Weighted clusters for the spin-1/2 Heisenberg model on the J₁–J₂ square lattice, J = (1, −0.5)

Spins 1/2 sit on the infinite J₁–J₂ square lattice. Its 2D cell has one site (A), and A(1,0) is A shifted by (1,0) cells. Each cell's four bonds form two symmetry classes:
class 1, J₁ = 1: A–A(1,0), A–A(0,1) (first neighbours, making a connected net)
class 2, J₂ = −0.5: A–A(1,1), A–A(1,−1) (second neighbours, making separate nets)
H = Σ J Sᵢ·Sⱼ counts each bond once, with ħ = 1. Bound the ground-state energy per site, e.

Bounds are rounded outwards (lower ones down, upper ones up), and a tiny safety margin can shift even round values. Unless stated otherwise, gaps and percentages come from the printed numbers.

Let c₁, c₂ be the means of ⟨S·S⟩ over each class. Then e = 2c₁ − c₂. Adding angular momenta shows −c₂ ≥ −1/4 on a bond and 4c₁ ≥ −3/2 on a four-arm star (A, A(1,0), A(−1,0), A(0,1), A(0,−1)). Multiplying by 1 and 0.5 and summing gives e ≥ −1.0000.

Any state bounds e from above. These repeat a unit along the given cell vectors, perhaps with commuting or disjoint gates on top, so that interval arithmetic can evaluate them on the infinite lattice.
optimized unit | repeated by | e ≤
two unentangled spins | (1,1) (1,−1) | −0.75 + 10⁻⁶
two spins with 8 commuting gates exp(−iθSᶻSᶻ), one a bond, in local axes | (1,1) (1,−1) | −0.8615
one 16-site cluster | (4,0) (0,4) | −0.8398
one 16-site cluster joined by three 4-site gates | (4,0) (0,4) | −0.8750

For Anderson's cluster bound, spread one cell's total couplings, 2 for c₁ and −1 for c₂, over the matching terms in a cluster, to make an operator W. Averaged over its symmetry copies, ⟨W⟩ = e in the ground state, so e ≥ λ for its lowest eigenvalue λ. The weights can be tuned, and other terms added with weights that cancel over equivalent places, since neither changes that average. These are six of 50 clusters tried with tuned weights, each the best trade-off of bound and simplicity in its size range, except IV, picked as a weaker contrast:
I, A with four of its eight neighbours: A, A(1,0), A(−1,0), A(0,1), A(0,−1)
II, a class-2 bond with six of its twelve neighbours: A, A(1,1), A(1,0), A(0,1), A(−1,0), A(0,−1), A(2,1), A(1,2)
III, a class-2 bond with eight of its twelve neighbours: A, A(1,1), A(1,0), A(0,1), A(−1,−1), A(2,2), A(2,0), A(1,−1), A(−1,1), A(0,2)
IV, a class-2 square with eight of its 17 neighbours: A, A(1,1), A(2,0), A(1,−1), A(0,1), A(0,−1), A(2,1), A(2,−1), A(−1,0), A(3,0), A(1,2), A(1,−2)
V, A with its eight neighbours and four further sites: A, A(1,0), A(−1,0), A(0,1), A(0,−1), A(1,1), A(1,−1), A(−1,1), A(−1,−1), A(2,0), A(−2,0), A(0,2), A(0,−2)
VI, a class-2 bond with its twelve neighbours and two further sites: A, A(1,1), A(1,0), A(0,1), A(−1,−1), A(2,2), A(−2,−2), A(3,3), A(−1,0), A(0,−1), A(2,1), A(1,2), A(2,0), A(1,−1), A(−1,1), A(0,2)

The table has certified lower bounds on e, with the number of free weights in brackets. The gap is from a row's best bound to the best trial state's energy, relative to that energy's magnitude, 0.8750.
cluster | sites | bonds by class | equal weights | tuned weights | added pair terms | added four-site terms | gap | seconds
I | 5 | 4+4 | −1.0001 | none free | none free | none free | 14% | <0.1
II | 8 | 8+8 | −0.9750 | −0.9473 (4) | none free | −0.9470 (9) | 8.2% | 0.2
III | 10 | 8+10 | −0.9702 | −0.9374 (5) | −0.9323 (9) | −0.9308 (57) | 6.4% | 1
IV | 12 | 12+12 | −1.0091 | −0.9706 (2) | −0.9621 (5) | −0.9611 (23) | 9.8% | 1
V | 13 | 16+16 | −0.9476 | −0.9253 (4) | −0.9216 (8) | −0.9210 (85) | 5.3% | 27
VI | 16 | 20+18 | −0.9651 | −0.9278 (11) | −0.9201 (26) | not run | 5.2% | 29
On VI, tuned weights close 41% of the gap from −0.9651 and added pair terms 8.5%. The 10 sites of III beat the 12 of IV by 0.0303.

Number the sites of V from 1 to 13. Each row's terms share its weight evenly.
for | terms | equal weight | mean in a ground state of that W | tuned weight
c₁ | 1–2, 1–3, 1–4, 1–5 | 0.5 | −0.318 | 0.49
c₁ | 2–6, 2–7, 3–8, 3–9, 4–6, 4–8, 5–7, 5–9 | 1 | −0.360 | 0.91
c₁ | 2–10, 3–11, 4–12, 5–13 | 0.5 | −0.396 | 0.6
c₂ | 1–6, 1–7, 1–8, 1–9 | −0.25 | 0.237 | 0.15
c₂ | 2–4, 2–5, 3–4, 3–5 | −0.25 | 0.206 | −1.51
c₂ | 6–10, 6–12, 7–10, 7–13, 8–11, 8–12, 9–11, 9–13 | −0.5 | 0.240 | 0.36
Equal weights let c₁ be −0.396 on 2–10 but −0.318 on the equivalent 1–2. Tuning gives these two terms the weights 0.15 and 0.12, and both means become −0.347 in a mixture of the tuned W's lowest states. For total Sᶻ = 1/2, 3/2, 5/2, 7/2, 9/2, W's lowest levels are −0.9256, −0.9256, −0.9252, −0.7254, −0.4750, and no other sector goes below the least of them. With these rounded weights, interval Cholesky factorization proves W ≥ −0.9257, so e ≥ −0.9257. The table's −0.9253 comes from a separate certificate, with the weights tuned to seven decimals.

That optimum still tells apart operators that the lattice makes equivalent. Added terms equalize the sets (a), (b) and (c) in turn.
set | added terms | mean just before its turn | weight
(a) | S·S on 1–10, 1–11, 1–12, 1–13 | 0.218 | 0.073
(a) | S·S on 2–3, 4–5 | 0.219 | −0.312
(a) | S·S on 6–7, 6–8, 7–9, 8–9 | 0.241 | 0.239
(b) | S·S on 2–8, 2–9, 3–6, 3–7, 4–7, 4–9, 5–6, 5–8 | −0.246 | −0.179
(b) | S·S on 2–12, 2–13, 3–12, 3–13, 4–10, 4–11, 5–10, 5–11 | −0.238 | 0.179
(c) | S·S on 6–9, 7–8 | 0.233 | −0.051
(c) | S·S on 10–12, 10–13, 11–12, 11–13 | 0.241 | 0.051
The six earlier weights are now 0.797, 0.733, 0.47, −0.756, −0.601, 0.357. With this rounding, W ≥ −0.9216, so e ≥ −0.9216, a gain of 0.0041. With unrounded weights, the three steps bring 73.7%, 15.5% and 10.8% of the gain.

The best lower bound is the table's entry for VI with added pair terms, whose certificate isn't printed. So −0.9201 ≤ e ≤ −0.8750, which is 0.1250 to 0.1701 below the unentangled state's −0.75. Quantum Monte Carlo on 900 sites at temperature 1/40 gives an uncertified −0.8847 ± 0.0002, 78% of the way from the lower bound to the upper.
uncertified mean | optimum of cluster VI | best trial state | difference × coefficient in e
c₁ | −0.3448 | −0.3267 | 0.0362
c₂ | 0.2303 | 0.2217 | 0.0086
The last column adds up to 0.0448, which differs from cluster VI's gap of 0.0451 owing to rounding.

Retuning cluster V, without added terms, at other values of J₂ gives these bounds, beside its uncertified means:
J₂ | e ≥ | c₁ | c₂
−1.1 | −1.2086 | −0.34 | 0.24
−0.9 | −1.1131 | −0.34 | 0.24
−0.7 | −1.0186 | −0.34 | 0.23
−0.3 | −0.8337 | −0.35 | 0.23
−0.1 | −0.7444 | −0.35 | 0.22
0.3 | −0.5794 | −0.34 | 0.18
Used as a trial state at another J₂, the original ground state has energy e + (2c₂)(J₂ + 0.5), which can't be below that row's bound. Since e ≤ −0.8750, J₂ = 0.3 gives c₂ ≥ (−0.5794 + 0.8750)/1.6 ≥ 0.184.